Beyond T2 with three-electron density matrices: FPC, (8e, 7o)

The model geometry is Cs, with these bond lengths in Å: C–P 1.68; P–F 1.62. Angle: F–P–C 108°. H is the Coulomb Hamiltonian of 8 electrons in the 7 natural orbitals of a ¹A′ CASSCF/cc-pVTZ solution, with 11 inner orbitals (9 a′, 2 a″) kept full. This finite model is defined by its integrals in double precision, and its lower bounds say nothing about the continuum.

Orbitals (Cs labels; main atomic weights):
1 (a′): σ(C–P); P 3s 59%, P 3p 12%
2 (a′): σ(C–P); P 3p 53%, C 2s 21%
3 (a′): on C; C 2s 54%, C 2p 44%
4 (a″): π(C–P); P 3p 49%, C 2p 48%
5 (a″): π*(C–P); C 2p 50%, P 3p 46%
6 (a′): C 2p
7 (a′): σ*(C–P); P 3p 37%, C 2p 27%

The determinant Φ with occupations |2222000⟩ lies at −477.9470 hartree. E is H's lowest singlet eigenvalue, in millihartree (mEh) from there, and −E will be called the correlation energy. How much of the gap that the two-electron conditions leave do the four three-electron conditions close, and which of them matter?

Energy bounds are rounded outwards (lower ones down, upper ones up). The gaps and percentages that follow come from the printed numbers, except the last sentence's shares, which are rounded to add up to 100%.

⟨H⟩ is linear in the one- and two-electron density matrices (the moments), so its minimum under conditions that every state obeys is a lower bound, here certified in interval arithmetic. The minimizing moments are called the optimum. With annihilators a, occupations n = a†a and their total N, ⟨B†B⟩ ≥ 0 for any linear combination B of monomials aa (D), a†a† (Q) or a†a (G). For aaa (T1) or a†aa (T2), the three-electron terms cancel in ⟨B†B + BB†⟩ ≥ 0. The moments are spin-invariant, and obey the sum rules ⟨X(N − 8)⟩ = ⟨XS_z⟩ = 0 for X = 1 or a†a.

Full CI (260 ¹A′ functions) gives a state Ψ with the leading weights |2222000⟩ 0.899, |2202020⟩ 0.032, |2220200⟩ 0.031, |2121101⟩ 0.0074, |2121110⟩ 0.0047, |2211101⟩ 0.0029. Ψ proves E ≤ −92.6004 and is numerically exact, so a lower bound's gap to that is its own slack. With two-electron moments alone:
conditions | E ≥ | gap | gap over −E | seconds
DQG | −103.63 | 11.0296 | 12% | 0.1
DQG+T1 | −97.91 | 5.3096 | 5.7% | 0.2
DQG+T1+T2 | −93.219 | 0.6186 | 0.67% | 1.6

T1 and T2 each ask only that a sum of two squares be positive. With three-electron moments as further unknowns, each square can be held positive alone: ⟨B†B⟩ ≥ 0 for B of type aaa (D3) and a†a†a† (Q3), which add up to T1, and a†aa (E3) and a†a†a (F3), which add up to T2. The sum rules, now also with X = a†a†aa, tie the 56 electron triples to the 28 pairs. The unknowns grow from 365 to 3,903, and the new conditions are matrices of these sizes, by spatial symmetry.
operators | a′ | a″
D3, Q3, spin 1/2 | 60 | 52
D3, Q3, spin 3/2 | 15 | 20
E3, F3, spin 1/2 | 185 | 158
E3, F3, spin 3/2 | 75 | 72

Each line below adds some of them to DQG+T1+T2. An eigenvalue is the least value of a condition's mean square over B with coefficients of norm 1, and the last column has those below −10⁻⁵ of the conditions left out, at the optimum found. That optimum is uncertified. Its three-electron moments do not enter ⟨H⟩ and need not be unique, so one violated inequality can sometimes be mended at no cost, even where the whole condition cannot.
added | E ≥ | gap over −E | share of the DQG+T1+T2 gap closed | seconds | eigenvalues
D3 and Q3 | −93.218 | 0.67% | 0.2% | 64 | E3 −0.0056, F3 −0.0058
E3 | −92.957 | 0.39% | 42% | 118 | Q3 −0.0011, F3 −0.0018
F3 | −92.7200 | 0.13% | 81% | 123 | D3 −0.00087, Q3 −0.00005, E3 −0.0015
E3 and F3 | −92.6430 | 0.046% | 93% | 111 | Q3 −0.00003
all four | −92.6398 | 0.043% | 94% | 136 | –

With D3 and Q3, the optimum violates F3, for example on orbitals 2 [σ(C–P)], 3 [on C] and 4 [π(C–P)]. Take B₁ = a†₂↑a†₄↑a₄↓ and B₂ = a†₃↑a†₄↑a₄↓.
rounded mean of | Ψ | optimum
B₁†B₁ = (1−n₂↑)(1−n₄↑)n₄↓ = n₄↓ − n₂↑n₄↓ − n₄↑n₄↓ + n₂↑n₄↑n₄↓ | 0.0023 | 0.0027
B₂†B₂ = (1−n₃↑)(1−n₄↑)n₄↓ | 0.0009 | 0.0004
B₁†B₂ = −(1−n₄↑)n₄↓a†₃↑a₂↑ | 0.0011 | 0.0017
In the last column the cross term's size exceeds the Cauchy–Schwarz limit √(0.0027×0.0004) = 0.0010. For B = B₁ − 2B₂, ⟨B†B⟩ = 0.0027 + 4×0.0004 − 4×0.0017 = −0.0025, against 0.0015 in Ψ. T2 lets this pass, because the optimum's ⟨BB†⟩ is about 0.051, which makes up for it. Imposing this 2×2 block alone gains next to nothing.

With E3, the optimum violates F3, for example on orbitals 1, 2 [σ(C–P)], 3 [on C], 6 [C 2p] and 7 [σ*(C–P)]. Take B₁ = a†₆↑a†₇↑a₂↓, B₂ = a†₁↑a†₃↑a₁↓ and B₃ = a†₁↑a†₂↑a₂↓.
rounded mean of | Ψ | optimum
B₁†B₁ = n₂↓(1−n₆↑)(1−n₇↑) = n₂↓ − n₂↓n₆↑ − n₂↓n₇↑ + n₂↓n₆↑n₇↑ | 0.93612 | 0.93510
B₂†B₂ = (1−n₁↑)n₁↓(1−n₃↑) | 0.00012 | 0.00030
B₃†B₃ = (1−n₁↑)(1−n₂↑)n₂↓ | 0.00022 | 0.00015
B₁†B₂ = a†₂↓a₇↑a₆↑a†₁↑a†₃↑a₁↓ = −a†₁↑a†₂↓a†₃↑a₇↑a₆↑a₁↓ | −0.00004 | −0.00001
B₁†B₃ = n₂↓a†₁↑a†₂↑a₇↑a₆↑ | −0.01261 | −0.01278
B₂†B₃ = −(1−n₁↑)a†₁↓a†₂↑a₃↑a₂↓ | −0.00001 | −0.00017
For B = B₁ + 21B₂ + 49B₃, the last column gives ⟨B†B⟩ = 0.93510 + 441×0.00030 + 2401×0.00015 − 42×0.00001 − 98×0.01278 − 2058×0.00017 = −0.17517, against 0.25922 in Ψ. T2 lets this pass, because the optimum's ⟨BB†⟩ is about 22, which makes up for it. Imposing this 3×3 block alone gains next to nothing.

With F3, the optimum violates E3, for example on orbitals 1 [σ(C–P)], 4 [π(C–P)], 5 [π*(C–P)] and 7 [σ*(C–P)]. Take B₁ = a†₅↓a₄↑a₁↑, B₂ = a†₄↓a₇↑a₄↑ and B₃ = a†₅↓a₇↑a₅↑.
rounded mean of | Ψ | optimum
B₁†B₁ = n₁↑n₄↑(1−n₅↓) = n₁↑n₄↑ − n₁↑n₄↑n₅↓ | 0.940761 | 0.940521
B₂†B₂ = n₄↑(1−n₄↓)n₇↑ | 0.003893 | 0.003895
B₃†B₃ = n₅↑(1−n₅↓)n₇↑ | 0.002186 | 0.002056
B₁†B₂ = −n₄↑a†₁↑a†₄↓a₇↑a₅↓ | −0.024407 | −0.024455
B₁†B₃ = (1−n₅↓)a†₁↑a†₄↑a₇↑a₅↑ | 0.001198 | 0.001201
B₂†B₃ = n₇↑a†₄↑a†₅↓a₅↑a₄↓ | −0.002672 | −0.002656
For B = B₁ + 33B₂ + 41B₃, the last column gives ⟨B†B⟩ = 0.940521 + 1089×0.003895 + 1681×0.002056 − 66×0.024455 + 82×0.001201 − 2706×0.002656 = −0.064372, against 0.111846 in Ψ. T2 lets this pass, because the optimum's ⟨BB†⟩ is about 3.0, which makes up for it. Imposing this 3×3 block alone gives E ≥ −92.7192, closing 0.7% of the gap of that rung.

The optima can be compared with Ψ. In this selection, n with no arrow counts both spins, and S is an orbital's spin.
rounded mean of | Ψ | all four | DQG+T1+T2 | DQG
n₁ | 1.991 | 1.990 | 1.990 | 1.986
n₂ | 1.969 | 1.969 | 1.968 | 1.958
n₃ | 1.919 | 1.919 | 1.917 | 1.903
n₄ | 1.912 | 1.912 | 1.911 | 1.899
n₅ | 0.095 | 0.095 | 0.097 | 0.111
n₆ | 0.085 | 0.085 | 0.087 | 0.109
n₇ | 0.029 | 0.029 | 0.030 | 0.035
a†₆↑a†₆↓a₃↓a₃↑ | −0.180 | −0.180 | −0.181 | −0.190
a†₅↑a†₅↓a₄↓a₄↑ | −0.175 | −0.175 | −0.175 | −0.180
a†₇↑a†₇↓a₂↓a₂↑ | −0.053 | −0.053 | −0.053 | −0.069
S₄·S₅ | −0.012 | −0.012 | −0.012 | −0.011
S₂·S₇ | −0.006 | −0.006 | −0.006 | −0.006

So −92.6398 ≤ E ≤ −92.6004. The three-electron conditions divide the gap by about 0.6186/0.0394 = 16, for 85 times the run time. What is left is the sum of the certificate's squares in Ψ. In the one found, before rounding, F3 holds 62%, E3 holds 32% and Q3 holds 6%.